Chiral Rabi model with a Stark term and a Kerr term: lowest level of a sector

A doublet (σz = ±1, σ₊ = σ₋† = |↑⟩⟨↓|) couples to untruncated oscillators a and b. In units of a's quantum,
H = a†a + b†b + σz − 0.25σz a†a + 0.05a†²a² + 0.2(aσ₊ + a†σ₋) + 0.2(b†σ₊ + bσ₋).
Enclose the lowest energy E among the states that H connects to |0,0,↓⟩ (no quanta in a, none in b).

Bounds and percentage ranges are rounded outwards (lower ends down, upper ends up). Gaps, misses and percentage errors come from the printed numbers.

aσ₊ annihilates |0,0,↓⟩, and b†σ₊ and a†σ₋ alternately generate |0,0,↓⟩, |0,1,↑⟩, |1,1,↓⟩, |1,2,↑⟩, |2,2,↓⟩, …. In this chain d(n) = ⟨n|H|n⟩ and β(n) = ⟨n−1|H|n⟩², counting sites from 0.
|j,j,↓⟩: d(2j) = j + j − 1 + 0.25j + 0.05j(j−1) = 0.05j² + 2.2j − 1, β(2j) = 0.04j.
|j,j+1,↑⟩: d(2j+1) = j + (j+1) + 1 − 0.25j + 0.05j(j−1) = 0.05j² + 1.7j + 2, β(2j+1) = 0.04(j+1).
Thus d = −1, 2, 1.25, 3.75, 3.6, 5.6, 6.05, 7.55, … and β = 0, 0.04, 0.04, 0.08, 0.08, 0.12, 0.12, 0.16, ….

For any weight q > 0, a link can lower the energy by at most qψ(n)² + (β/q)ψ(n−1)², by a completed square. So H ≥ diag R, with R(n) = d(n) − q(n) − β(n+1)/q(n+1) and q(0) = 0. The weights q(2j) = 2j and q(2j+1) = 2(j+1) give
R(2j) = 0.05j² + 2.2j − 1 − 2j − 0.02 = 0.05j² + 0.2j − 1.02,
R(2j+1) = 0.05j² + 1.7j + 2 − 2(j+1) − 0.02 = 0.05j² − 0.3j − 0.02.
So R = −1.02, −0.02, −0.77, −0.27, −0.42, … and E ≥ R(0) = −1.02.

Now keep sites 0 to 3 exact. Beyond site 3, R(n) ≥ R(7) = −0.47 ≥ x = −1.0135, so there the pivots of H − x, eliminated inwards by p(n) = d(n) − x − β(n+1)/p(n+1), are at least q(n). From q(4) = 4, rounding down:
p(3): 4.7635 − 0.08/4 → 4.7435
p(2): 2.2635 − 0.08/4.7435 → 2.2466
p(1): 3.0135 − 0.04/2.2466 → 2.9956
p(0): 0.0135 − 0.04/2.9956 → 0.0001
All are positive, so E ≥ −1.0135. The state ψ = (100, −7, 1) has Σψ² = 10050 and Σdψ² = −10000 + 98 + 1.25 = −9900.75, and the links subtract 2(700√0.04 + 7√0.04) ≥ 282.8, so ⟨H⟩ ≤ (−9900.75 − 282.8)/10050 ≤ −1.0132.

The coupling lowers the level by S = d(0) − E ≈ 0.0134. Each row is a separate certificate, whose pivots keep more digits than the worked ones.
last site kept | lower (pivots) | upper (chain cut there) | gap/S | time
1 | −1.013363 | −1.013274 | 0.0066 | 3 ms
2 | −1.01335327 | −1.01335256 | 5.3e-5 | 4 ms
3 | −1.0133531513 | −1.0133531488 | 1.9e-7 | 4 ms

The bound −1.02 misses by 50% of S, of which 67% is ⟨R⟩ − R(0) and 33% the dropped squares. Uncertified, ⟨a†a⟩ ≈ 3.53e-5, ⟨b†b⟩ ≈ 0.00447 and ⟨σz⟩ ≈ −0.991.

Second-order perturbation theory about site 0 gives −1 − 0.04/3 ≈ −1.013333333, which is too high by 0.15% of S. Fourth order adds (0.04/3²)(0.04/3 − 0.04/2.25) ≈ −0.000019753, and the sum, −1.013353086, is too high by 4.6e-4% to 4.9e-4% of S.

With the couplings scaled by λ, new round weights, and the miss and S taken from each row's upper bound:
λ | bound from the least R | E | its miss/S
0.25 | −1.001250 | [−1.000834, −1.000833] | 50%
0.5 | −1.00500 | [−1.00334, −1.00333] | 50%
1.5 | −1.0450 | [−1.0302, −1.0301] | 50%
2 | −1.0800 | [−1.0537, −1.0536] | 49%
3 | −1.1800 | [−1.1217, −1.1216] | 48%